Bosons with three-body repulsion on the body-centred cubic lattice at filling 1

Each site of the infinite body-centred cubic lattice holds any number of bosons, n = b†b. A site has 8 neighbours.
H = −Σ_⟨ij⟩ K_ij + Σ u_i, with K_ij = b_i†b_j + h.c. and u = 6n(n − 1) + (40/3)n(n − 1)(n − 2).
Bound e, the lowest energy per site at mean density ⟨n⟩ = 1.

Bounds and percentage ranges are rounded outwards (lower ends down, upper ends up), and the tail's coefficients down. Gaps and other percentages come from the printed numbers.

Anderson's bound writes H as a sum of overlapping cluster Hamiltonians h, each at least its lowest level. Single bonds need no chemical potential here. Each h conserves N = Σ n, so small N can be diagonalized (levels at or near the minimum are rounded down, to certified floors). For the tail of large N, h is bounded by a sum of one-site floors, since ±K_ij ≤ n_i + n_j.
A bond has h = −K₁₂ + (1/8)(u₁ + u₂). On |1, 1⟩, |2, 0⟩ (symmetrized) it is [0, −2; −2, 3/2]. For N = 0…3 the lowest levels are 0, −1, −1.3861, −0.697. For whole n the floor is (5/3)n³ − 4.25n² + (19/12)n ≥ 0.6n − 1.7 on each end, so h ≥ 0.6N − 3.4, which is at least −1 from N = 4 on. So e ≥ 4 × (−1.3861) ≥ −5.545.

For the star of bonds around a site, let h be 0.55u − 1.53n at the centre, plus the mean of 0.45u − 0.91n − 4K over its 8 neighbours. For N = 0…12 the lowest levels are 0, −2.403, −3.437, −4.223, −4.852, −5.355, −5.747, −6.035, −6.217, −6.2851, −6.228, −6.031, −5.68, and none is below −5.160 from there to N = 18. For whole n the floor is (22/3)n³ − 18.7n² + 5.8366n ≥ 5n − 14.461 on the centre and 0.75n³ − 1.9125n² + 0.54875n ≥ 5n − 10.5525 on each of 8 tips, so h ≥ 5N − 98.881, which is at least −3.881 from N = 19 on. The stars add up to H with u replaced by u − 2.44n, so e ≥ 2.44 − 6.2851 ≥ −3.846.

Trial states bound e from above. The best Gutzwiller product of one-site states that was found has probabilities P(0), P(1), … ≈ 0.196, 0.610, 0.192, 0.002, <0.001, … with |⟨b⟩| = 0.86. From its unrounded amplitudes, on-site energy 2.53 and hopping −5.9628 give e ≤ −3.432. Products of clusters of 2 sites, holding 1/8 of the bonds, give −3.446. Those of 4 sites, holding 1/4 of the bonds, give −3.459.

In the table, a cluster's bonds first have equal weights within a class, each with its share of its ends. Then each u, n and bond gets its own weight. The chemical potential is optimized for every entry. Sectors up to the listed N are certified one by one, on symmetric states, which hold the lowest level by Perron–Frobenius. Gaps from the reweighted bounds to −3.459 are relative to T = 5.98, the size of the hopping energy in the cluster product.
clusters | sites | N ≤ | states in the largest sector | e ≥ (equal) | e ≥ (reweighted) | gap | seconds
bonds | 2 | 24 | 13 | −5.545 | −5.545 | 35% | 0.1
4-rings | 4, 4 | 8 | 29 | −4.467 | −4.467 | 17% | 0.1
stars | 9 | 21 | 2624 | −3.852 | −3.845 | 6.5% | 3

Once averaged over the lattice's symmetries, a state has the same ⟨n⟩, ⟨u⟩ and ⟨K⟩ throughout each class, and reweighting exploits that. The optimum of the equally weighted stars has these uncertified averages:
part | averages | its best share of the class's u or K
α: 1 site of degree 8 | ⟨n⟩ = 1.00, ⟨u⟩ = 2.52 | 0.55
β: 8 sites of degree 1 | ⟨n⟩ = 1.00, ⟨u⟩ = 2.30 | 0.45
8 bonds α–β | ⟨K⟩ = 1.57 | 1.00
After reweighting, ⟨u⟩ = 2.42 on sites and ⟨K⟩ = 1.57 on bonds. Leaving the weights of n or of u unoptimized gives −3.846 or −3.852. With all weights free, also making equivalent sites agree on every P(n) up to n = 4 gives −3.844. At the reweighted optimum (−3.845) the 9-site cluster has N = 9, and P(n) ≈ 0.190, 0.621, 0.187, 0.002, <0.001, … on a site of degree 8, against 0.195, 0.611, 0.192, 0.002, <0.001, … in the cluster product. Thus −3.844 ≤ e ≤ −3.459, and the Gutzwiller bound is too high by 0.45% to 6.9% of T.

With the hopping scaled by s, using reweighted stars:
s | e ≥ | Gutzwiller e ≤ | its largest |⟨b⟩|
1/4 | −0.148 | 0.000 | 0
1/2 | −0.979 | −0.715 | 0.75
3/4 | −2.328 | −1.991 | 0.83
5/4 | −5.445 | −4.958 | 0.88
3/2 | −7.095 | −6.539 | 0.90
2 | −10.501 | −9.817 | 0.91
As e is concave in s, the true hopping energy at s = 1 is at least (−10.501 + 3.459)/1 = −7.042 and at most (−3.459 + 0.979)/0.5 = −4.96.